A lower bound from overlapping impurity models for dibenzo[g,p]chrysene in the Hubbard model

The molecule is C₂₆H₁₆, with the SMILES c1ccc2c(c1)c1ccccc1c1c3ccccc3c3ccccc3c21. Its 26 carbons, numbered in that order, have one π orbital each, and the 31 bonds are 1–2–3–4–5–6, 7–8–…–26, 1–6, 4–26, 5–7, 7–12, 13–26, 14–19 and 20–25. The Hamiltonian is H = −t Σ hᵢⱼ + U Σ nᵢ↑nᵢ↓, where hᵢⱼ = Σσ (c†ᵢσ cⱼσ + h.c.) hops along a bond. Here t = 1 and U = 1.5, so energies are in units of t.

We bound E₀, the lowest energy of this finite lattice model with 26 π electrons, by writing H as small impurity models plus free electrons.

Bounds are rounded outwards (lower ones down, upper ones up, after a tiny safety margin that can shift even round values). Gaps and their percentages come from the printed numbers.

The Hückel levels are ±2.622, ±2.278, ±2.033, ±1.891, ±1.662, ±1.317, ±1.308, ±1.278, ±1 (twice), ±0.793, ±0.705 and ±0.511, so 26 free electrons close a shell below a gap of 1.022. The best determinant found gives −27.045 and a matrix-product state of bond dimension 320 gives E₀ ≤ −27.944. The difference, 0.899, serves as the correlation energy.

Let P be the spin-summed density matrix of free electrons at a temperature τ. For τ = 0.5, the best of seven tried for single atoms, the chemical potential is 0.00 and the occupations, each rounded from its full value, are 1.99, 1.98, 1.97, 1.96, 1.93, 1.87, 1.86 (×2), 1.76 (×2), 1.66, 1.61, 1.47, 0.53, 0.39, 0.34, 0.24 (×2), 0.14 (×2), 0.13, 0.07, 0.04, 0.03, 0.02 and 0.01. In P, atom i is tied to just one other orbital, its bath fᵢ ∝ Σ Pᵢⱼcⱼ over j ≠ i. Since 1.5n↑n↓ = 0.75(n − 1)² + 0.75(n − 1), we take from H, for each atom, the two-orbital piece 0.75(nᵢ − 1)² − vΣσ(c†ᵢσfᵢσ + h.c.), with fᵢ normalized. What remains has no interaction, and the lowest energies of all the parts add up to a lower bound, although the fᵢ overlap. A piece's lowest energy is 0.375 − √(0.140625 + 4v²). Below, fᵢ is row i of 100P, rounded and without its smallest entries, for the first of the equivalent atoms; v is tuned; and the slack is the piece's mean in the symmetry-averaged trial state less its bound.

atoms | fᵢ ∝ | v | energy ≥ | slack
1, 9, 17, 22 | 58c₆ + 57c₂ − 15c₄ − 6c₇ + 4c₁₃ | 0.44 | −0.5816 | 0.043
2, 10, 16, 23 | 58c₃ + 57c₁ − 15c₅ − 6c₂₆ + 3c₈ + 3c₁₂ | 0.49 | −0.6743 | 0.037
3, 11, 15, 24 | 58c₂ + 52c₄ − 17c₆ − 6c₁₃ − 6c₂₅ − 3c₇ | 0.48 | −0.6557 | 0.044
4, 12, 14, 25 | 52c₃ + 47c₅ + 46c₂₆ − 15c₁ − 11c₁₂ − 6c₈ − 6c₂₄ − 5c₂₀ + 3c₁₀ − 3c₁₄ | 0.6 | −0.8823 | 0.042
5, 7, 19, 20 | 52c₆ + 47c₄ + 45c₇ − 15c₂ − 11c₁₃ − 6c₉ − 5c₂₅ − 3c₁₁ | 0.49 | −0.6743 | 0.051
6, 8, 18, 21 | 58c₁ + 52c₅ − 17c₃ − 8c₈ − 6c₁₂ + 3c₁₀ − 3c₂₆ | 0.47 | −0.6371 | 0.038
13, 26 | 49c₂₆ + 46c₁₂ + 46c₁₄ − 11c₅ − 11c₂₀ − 6c₃ − 6c₁₀ − 6c₁₆ − 6c₂₄ + 4c₁ + 4c₂₂ − 3c₈ − 3c₁₈ | 0.45 | −0.6001 | 0.063

The 26 pieces add up to at least −17.6214. H's one-body matrix less theirs has eigenvalues e = ±1.4614, ±1.0894, ±0.8624, ±0.7503, ±0.6041, ±0.3243, ±0.3127, ±0.2446, ±0.1193, ±0.0928, ±0.0216, ±0.0008 and ±0.0002, and the remainder is Σ e(n − 1) over those orbitals. With 26 electrons Σ e(n − 1) is at least −11.768, so E₀ ≥ −11.768 − 17.6214 = −29.3894. The 26 pieces' slacks add up to 1.146, which is 79% of the 1.4454 between this and the upper bound. The pieces take so much hopping that the gap at the Fermi level shrinks from 1.022 to almost nothing in the remainder.

With P unrounded, τ sets how far the baths reach. A piece can also be a bond with its baths (orthogonalized to it and each other), any one-body terms and tuned shares of U. Each bound is found and verified in about 0.1 s for atoms and 0.8 s for bonds, and gaps are shares of the correlation energy.

τ | neighbours' share of Σ Pᵢⱼ², i ≠ j | E₀ ≥ from 26 atoms | gap | E₀ ≥ from 31 bonds | gap
0.1 | 86% | −29.829 | 210% | −28.807 | 96%
0.2 | 87% | −29.642 | 189% | −28.684 | 82%
0.3 | 90% | −29.425 | 165% | −28.540 | 66%
0.5 | 94% | −29.325 | 154% | −28.494 | 61%
0.7 | 97% | −29.534 | 177% | −28.528 | 65%
1 | 99% | −29.967 | 225% | −28.657 | 79%
2 | 99.9% | −30.556 | 291% | −28.872 | 103%

At τ = 0.5, the 46 connected triples with their baths (up to six orbitals, 37 s) give E₀ ≥ −28.206, a gap of 29%. Without baths, the bounds and gaps are −36.796 (985%) for atoms, −34.477 (727%) for bonds, −31.482 (394%) for triples and −29.580 (182%) for connected sets of four. At best, −28.206 ≤ E₀ ≤ −27.944. At other U, the best of those temperatures give:

U | best determinant | E₀ ≤ | τ | E₀ ≥ from atoms | gap | τ | E₀ ≥ from bonds | gap
1 | −30.295 | −30.688 | 0.3 | −31.431 | 189% | 0.3 | −30.986 | 76%
2 | −23.795 | −25.409 | 0.5 | −27.440 | 126% | 0.7 | −26.183 | 48%
4 | −14.268 | −17.429 | 1 | −21.424 | 126% | 1 | −18.887 | 46%
8 | −7.577 | −9.753 | 2 | −13.943 | 193% | 2 | −11.152 | 64%